Making a bootstrap see the offset charge of a loop of four Josephson junctions

Superconducting islands 1, 2 and 3 and the ground, 0, are joined by the junctions 1–0, 1–3, 2–0 and 2–3 (flux phase π). A junction of the default area, 1, has capacitance C and Josephson energy 0.5, in units of e²/2C. A further capacitance 0.5C joins 1–3. H = 4(n − g)ᵀc⁻¹(n − g) + V, where c is the capacitance matrix in units of C, nⱼ = −i ∂/∂φⱼ counts Cooper pairs, with no cut-off, the offset charges are g = (0.25, 0, 0.75), and
  V = −0.5 cos φ₁ − 0.5 cos φ₂ − 0.5 cos(φ₁ − φ₃) + 0.5 cos(φ₂ − φ₃).
Bound the ground energy E₀.

Bounds, including those on the charging energy, ε and the shift, are rounded outwards (lower ones down, upper ones up). Gaps and percentages come from the printed numbers.

Here c = [2.5, 0, −1.5; 0, 2, −1; −1.5, −1, 2.5], so the charging energy at g = 0 is (32n₁² + 24n₁n₂ + 48n₁n₃ + 32n₂² + 40n₂n₃ + 40n₃²)/11. With the offsets it is (64n₁² + 48n₁n₂ + 96n₁n₃ + 64n₂² + 80n₂n₃ + 80n₃² − 104n₁ − 72n₂ − 144n₃ + 67)/22. With uⱼ = exp(iφⱼ), n − g has the same commutators as n, so squares alone can't prove more than the ground energy at g = 0. But charges are integers, which makes each of these products P nonnegative:
  n₁(n₁ − 1), n₂(n₂ − 1), n₃(n₃ − 1), (n₁ + n₂)(n₁ + n₂ − 1), (n₁ + n₃ − 1)(n₁ + n₃ − 2), (n₂ + n₃)(n₂ + n₃ − 1), (n₁ − n₃)(n₁ − n₃ + 1), (n₁ − n₂)(n₁ − n₂ − 1), (n₂ − n₃)(n₂ − n₃ + 1), (n₁ + n₂ + n₃ − 1)(n₁ + n₂ + n₃ − 2)

Subtracting
  0.2n₁(n₁ − 1) + 0.2n₃(n₃ − 1) + 0.2(n₂ + n₃)(n₂ + n₃ − 1)
leaves the charging energy (298n₁² + 240n₁n₂ + 480n₁n₃ + 298n₂² + 356n₂n₃ + 356n₃² − 498n₁ − 338n₂ − 676n₃ + 335)/110, which is at least 0.0982 for all real n. Its offset can only raise the energy, so E₀ ≥ 0.0982 + min ε, where ε is the local energy of any exp F under (149n₁² + 120n₁n₂ + 240n₁n₃ + 149n₂² + 178n₂n₃ + 178n₃²)/55 + V. Take
  F = 0.16 cos φ₁ + 0.16 cos φ₂ + 0.24 cos(φ₁ − φ₃) − 0.16 cos(φ₂ − φ₃)
  ∂₁F = −0.16 sin φ₁ − 0.24 sin(φ₁ − φ₃)
  ∂₂F = −0.16 sin φ₂ + 0.16 sin(φ₂ − φ₃)
  ∂₃F = 0.24 sin(φ₁ − φ₃) − 0.16 sin(φ₂ − φ₃)
  ε = (−10284 − 4575 cos φ₁ − 4575 cos φ₂ + 528 cos φ₃ + 2384 cos 2φ₁ + 1920 cos(φ₁ + φ₂) − 8275 cos(φ₁ − φ₃) − 528 cos(φ₁ − φ₂) + 2384 cos 2φ₂ + 4575 cos(φ₂ − φ₃) + 1392 cos(2φ₁ − φ₃) + 528 cos(φ₁ + φ₂ − φ₃) − 1920 cos(φ₁ − φ₂ + φ₃) + 1392 cos(φ₁ − φ₂ − φ₃) − 1920 cos(2φ₂ − φ₃) + 3132 cos(2φ₁ − 2φ₃) − 1392 cos(φ₁ + φ₂ − 2φ₃) + 2384 cos(2φ₂ − 2φ₃))/68750
A sum of squares proves ε ≥ −0.36, so E₀ ≥ −0.2618. On the charge states (−1, 0, 1), (0, −1, 1), (0, 0, 1), (0, 1, 0), (1, 0, 0), (1, 0, 1),
  H = [75/22, 0, −0.25, 0, 0, 0; 0, 59/22, −0.25, 0, 0, 0; −0.25, −0.25, 3/22, 0.25, −0.25, −0.25; 0, 0, 0.25, 59/22, 0, 0; 0, 0, −0.25, 0, 27/22, 0; 0, 0, −0.25, 0, 0, 59/22],
and the vector (0.07, 0.09, 1, −0.09, 0.2, 0.09) gives E₀ ≤ −0.002.

Level L imposes ⟨O†O⟩ ≥ 0 on products of up to L of V's exponentials, or up to L − 1 and one charge, and ⟨O†PO⟩ ≥ 0 on products of up to L − 1. The duals are checked exactly. The gap is the distance to the best upper bound, relative to the shift E₀(g) − E₀(0) ≈ 0.119.

L | free moments | lower bound without P | with P | gap | seconds
1 | 38 | −0.32 | −0.24 | 1.5 | 0.07
2 | 340 | −0.1798 | −0.0618 | 0.026 | 9

A trial state with all |nⱼ| ≤ 9 gives E₀ ≤ −0.0587. At g = 0, the last bound without P and a similar trial state put E₀(0) in [−0.1798, −0.1781], so the shift lies in [0.1163, 0.1211]. At level 2 the heaviest term with P is about 0.34 O†PO, with P = n₁(n₁ − 1) and O ≈ 1 − 0.1u₁⁻¹ − 0.1u₁⁻¹u₃, rounded to tenths and without any smaller terms.

kept at level 2 (selected cases) | lower bound | part of the full gain
no P | −0.1798 | 0%
only ⟨P⟩ ≥ 0 | −0.0977 | 69.6%
only single islands' P | −0.0669 | 95.7%
only P = n₁(n₁ − 1) | −0.0914 | 74.9%
only P = n₂(n₂ − 1) | −0.1798 | 0%
only P = n₃(n₃ − 1) | −0.0914 | 74.9%
only P = (n₁ + n₂)(n₁ + n₂ − 1) | −0.1310 | 41.4%
only P = (n₁ + n₃ − 1)(n₁ + n₃ − 2) | −0.1798 | 0%
only P = (n₂ + n₃)(n₂ + n₃ − 1) | −0.0914 | 74.9%
only P = (n₁ + n₂ + n₃ − 1)(n₁ + n₂ + n₃ − 2) | −0.1798 | 0%
everything | −0.0618 | 100%

The last optimum without P has ⟨n⟩ = g, and its least ⟨P⟩ is ⟨n₁(n₁ − 1)⟩ = −0.15, which no integer charge allows.

As the first offset varies, with the products P shifted to follow it:

g₁ | E₀, from level 2 and a trial state
0 | [0.0265, 0.0299]
0.2 | [−0.0705, −0.0674]
0.4 | [0.0418, 0.0459]
0.6 | [0.3343, 0.3404]
0.8 | [0.3114, 0.3174]